Bounds on the lowest ²E₁u and ⁴A₂g levels of H₆³⁺ (regular hexagon, R = 2 bohr)

Three electrons move in the continuum around fixed nuclei: H(1), H(2), H(3), H(4), H(5) and H(6) go round a regular hexagon of side R, where R = 2. In atomic units Ĥ = h₁ + h₂ + h₃ + 1/r₁₂ + 1/r₁₃ + 1/r₂₃, with h = −∇²/2 − 1/r_H(1) − 1/r_H(2) − 1/r_H(3) − 1/r_H(4) − 1/r_H(5) − 1/r_H(6). Energies omit the nuclear repulsion, 6·1/2 + 6·1/3.464 + 3·1/4 ≈ 5.482. The point group is D6h, with H(1) at (2.00, 0, 0) and the others placed by symmetry. In each of the sectors ²E₁u (transforming like x) and ⁴A₂g, the levels are E₀ ≤ E₁ ≤ …, with each multiplet counted once. Enclose E₀.

Bounds are rounded outwards (lower ones and ρ down, upper ones up). Percentage gaps come from the printed numbers.

The simplest bound unites the centres. With the hydrogen-like g_A = −∇²/2 − 6/r_A, h = (1/6)g_H(1) + (1/6)g_H(2) + (1/6)g_H(3) + (1/6)g_H(4) + (1/6)g_H(5) + (1/6)g_H(6), so dropping the repulsion and filling each g's shells gives at least −40.5 for doublets (1s² 2s) and −27 for quartets (1s 2s 2p). The states of h below −0.92 are counted by the eigenvalues above 1 of its Birman–Schwinger kernel. Expanding that in 1224 Sturmians, with a bound on the rest, shows that eigenvalue number 24 is at most 0.964, so there are only 23: 4×a₁g + 3×e₁u + 2×e₂g + 3×a₂u + b₁u + e₁g + b₂u + e₂u. Gaussian orbitals |i⟩ approximate those, and e₁g + a₁g + b₁u + e₁u + b₂u more allow for correlation. Bounds on their residuals prove h ≥ Σ eᵢ|i⟩⟨i| − 0.92(1 − P), where P projects on all 30. These are the main ones used below, with their radius about the centre of charge and their e:

orbital | √⟨r²⟩ | e
1a₁g | 1.88 | −2.6537
1e₁u | 2.17 | −2.3469
1e₂g | 2.44 | −1.8955
1a₂u | 2.37 | −1.7318
2a₁g | 2.6 | −1.6153
2e₁u | 3.8 | −1.2375

Without repulsion a configuration has its bare energy, the sum of its e. Bazley's projection restores part of the repulsion: by Cauchy–Schwarz, 1/r₁₂ is at least the operator that is (Q r₁₂ Q)⁻¹ on a set Q of orbital pairs and 0 elsewhere. One use of it is to split Ĥ into pairs, as half the sum of hᵢ + hⱼ + 2/rᵢⱼ. Each term is then above −4.358 (³E₁u) as a triplet and −4.501 (¹A₁g) as a singlet. That gives (3/4)(−4.358 − 4.501) ≥ −6.645 for doublets, which have on average 3/2 pairs of each kind, and (3/2)(−4.358) ≥ −6.537 for quartets, whose three pairs are all triplets. With the three projected repulsions kept together, a state with an electron outside P is only known to lie above the other two electrons' bound plus that electron's −0.92. That is a ceiling on the bounds, at −4.866 − 0.92 = −5.786 for doublets and −4.669 − 0.92 = −5.589 for quartets. With all pairs in Q, the sectors with the lowest bounds are:

sector | lowest configuration | bare | configurations | E₀ ≥
²E₁u | (1a₁g)² 1e₁u | −2.6537 − 2.6537 − 2.3469 = −7.6543 | 808 | −6.456
²E₂g | 1a₁g (1e₁u)² | −2.6537 − 2.3469 − 2.3469 = −7.3475 | 785 | −6.228
²A₁g | 1a₁g (1e₁u)² | −2.6537 − 2.3469 − 2.3469 = −7.3475 | 450 | −6.128
²A₂g | 1a₁g (1e₁u)² | −2.6537 − 2.3469 − 2.3469 = −7.3475 | 365 | −6.049
²A₂u | (1a₁g)² 1a₂u | −2.6537 − 2.6537 − 1.7318 = −7.0392 | 402 | −5.885
⁴A₂g | 1a₁g (1e₁u)² | −2.6537 − 2.3469 − 2.3469 = −7.3475 | 197 | −6.324
⁴B₂u | 1a₁g 1e₁u 1e₂g | −2.6537 − 2.3469 − 1.8955 = −6.8961 | 168 | −5.929
⁴B₁u | 1a₁g 1e₁u 1e₂g | −2.6537 − 2.3469 − 1.8955 = −6.8961 | 168 | −5.913
⁴E₁u | 1a₁g 1e₁u 1e₂g | −2.6537 − 2.3469 − 1.8955 = −6.8961 | 344 | −5.846
⁴E₁g | 1a₁g 1e₁u 1a₂u | −2.6537 − 2.3469 − 1.7318 = −6.7324 | 334 | −5.709

The next bare energies in ²E₁u are (1e₁u)³ at −7.0407, 1a₁g 1e₁u 1e₂g at −6.8961 and 1a₁g 1e₁u 2a₁g at −6.6159. The next bare energies in ⁴A₂g are 1a₁g (1e₂g)² at −6.4447, (1e₁u)² 2a₁g at −6.3091 and 1a₁g 1e₁u 2e₁u at −6.2381. With Q limited to pairs of the lowest orbitals (24 s in all), the ceiling and the first two levels' bounds are:

orbitals | ²E₁u ceiling | E₀ ≥ | E₁ ≥ | ⁴A₂g ceiling | E₀ ≥ | E₁ ≥
3 | −5.807 | −6.585 | −6.515 | −5.609 | −6.445 | −6.382
5 | −5.805 | −6.493 | −6.299 | −5.604 | −6.352 | −5.957
6 | −5.804 | −6.491 | −6.299 | −5.604 | −6.352 | −5.957
8 | −5.793 | −6.479 | −6.111 | −5.596 | −6.343 | −5.914
13 | −5.791 | −6.468 | −5.943 | −5.593 | −6.334 | −5.665
23 | −5.789 | −6.464 | −5.936 | −5.592 | −6.330 | ceiling
26 | −5.787 | −6.461 | −5.934 | −5.591 | −6.329 | ceiling
30 | −5.786 | −6.456 | −5.926 | −5.589 | −6.324 | ceiling

For a normalized ψ of K symmetrized correlated Gaussians, λ = ⟨Ĥ⟩ is an upper bound and r = (Ĥ − λ)ψ is the residual. If λ < ρ ≤ E₁, then (Ĥ − E₀)(Ĥ − ρ) ≥ 0, which gives Temple's E₀ ≥ λ − ‖r‖²/(ρ − λ). Even with half its kinetic energy, h is certified to stay above −3.4. So with T the electrons' kinetic energy and any s > 0, Ĥ + c ≥ (T + s)/2 for c = 10.2 + s/2. Dividing the product by Ĥ + c discounts the residual's short wavelengths, and gives the weighted bound E₀ ≥ λ − μ(ρ + c)/(ρ − λ) for a certified μ ≥ 2⟨r|(T + s)⁻¹|r⟩. Both norms are rounded up far enough to cover the rounding of λ.

²E₁u has ρ = −5.926, s = 2 and c = 11.2:

K | λ | ‖r‖² | μ | Temple's bound | weighted bound | seconds
1 | −6.256 | 1.33 | 0.223 | −10.29 | −9.820 | 0.2
2 | −6.300 | 0.991 | 0.144 | −8.95 | −8.331 | 0.4
4 | −6.373 | 0.983 | 0.0921 | −8.58 | −7.460 | 1.0
8 | −6.404 | 0.755 | 0.0466 | −7.99 | −6.919 | 3.3
16 | −6.422 | 0.511 | 0.0213 | −7.46 | −6.649 | 10
32 | −6.4299 | 0.312 | 0.00832 | −7.050 | −6.5170 | 35
64 | −6.4328 | 0.198 | 0.00287 | −6.824 | −6.4627 | 130

In the last row ρ − λ = 0.5068, so the weighted bound subtracts 0.00287·5.274/0.5068 ≤ 0.0299.

⁴A₂g has ρ = −5.589, s = 2 and c = 11.2:

K | λ | ‖r‖² | μ | Temple's bound | weighted bound | seconds
1 | −6.209 | 1.36 | 0.163 | −8.41 | −7.685 | 0.3
2 | −6.261 | 0.988 | 0.0741 | −7.74 | −6.880 | 0.6
4 | −6.293 | 0.790 | 0.0343 | −7.42 | −6.567 | 1.3
8 | −6.306 | 0.491 | 0.0134 | −6.991 | −6.411 | 3.4
16 | −6.3117 | 0.314 | 0.00468 | −6.747 | −6.3481 | 9.5
32 | −6.31332 | 0.176 | 0.00129 | −6.557 | −6.32332 | 38
64 | −6.31377 | 0.0900 | 0.000343 | −6.438 | −6.31643 | 140

In the last row ρ − λ = 0.72477, so the weighted bound subtracts 0.000343·5.611/0.72477 ≤ 0.00266.

Here are the lower bounds together. In brackets is each one's gap to the best upper bound, relative to the ionization energy (the ion's ground energy, from a separate trial function, less this level's upper bound: −4.858 + 6.432 = 1.574 for ²E₁u) and the mean electron repulsion (0.988 for ⁴A₂g).

method | ²E₁u | ⁴A₂g
united centres | −40.5 (2164%) | −27 (2094%)
bare | −7.6543 (78%) | −7.3475 (105%)
pairs | −6.645 (13%) | −6.537 (23%)
Bazley, 30 orbitals | −6.456 (1.5%) | −6.324 (1.0%)
Temple | −6.824 (25%) | −6.438 (13%)
weighted | −6.4627 (1.9%) | −6.31643 (0.27%)
E₀ ∈ | [−6.456, −6.4328] | [−6.31643, −6.31377]

⁴A₂g − ²E₁u is in [0.11637, 0.14223], and the first row whose bound on ⁴A₂g proves that order is "Bazley, 30 orbitals". Adding at least 5.482 for the centres puts ²E₁u above −0.974, at least 0.526 above separated ground-state H + H + H + H⁺ + H⁺ + H⁺ (−1/2 − 1/2 − 1/2 = −1.5). Adding at least 5.482 for the centres puts ⁴A₂g above −0.835, at least 0.665 above separated ground-state H + H + H + H⁺ + H⁺ + H⁺. The lowest doublet is ²E₁u, as the same methods give ²E₂g ≥ −6.228, ²A₁g ≥ −6.128, ²A₂g ≥ −6.049 and at least −5.885 in every other sector. The lowest quartet is ⁴A₂g, as the same methods give ⁴B₂u ≥ −5.929, ⁴B₁u ≥ −5.913, ⁴E₁u ≥ −5.846 and at least −5.709 in every other sector. The last trial functions have these means, which are not bounds (Σ runs over the electrons or their pairs, and equivalent centres are averaged):

state | kinetic energy | r₁₂ | Σ1/rᵢⱼ | Σ1/r_H(1)
²E₁u | 1.771 | 3.18 | 1.106 | 1.552
⁴A₂g | 2.058 | 3.37 | 0.988 | 1.560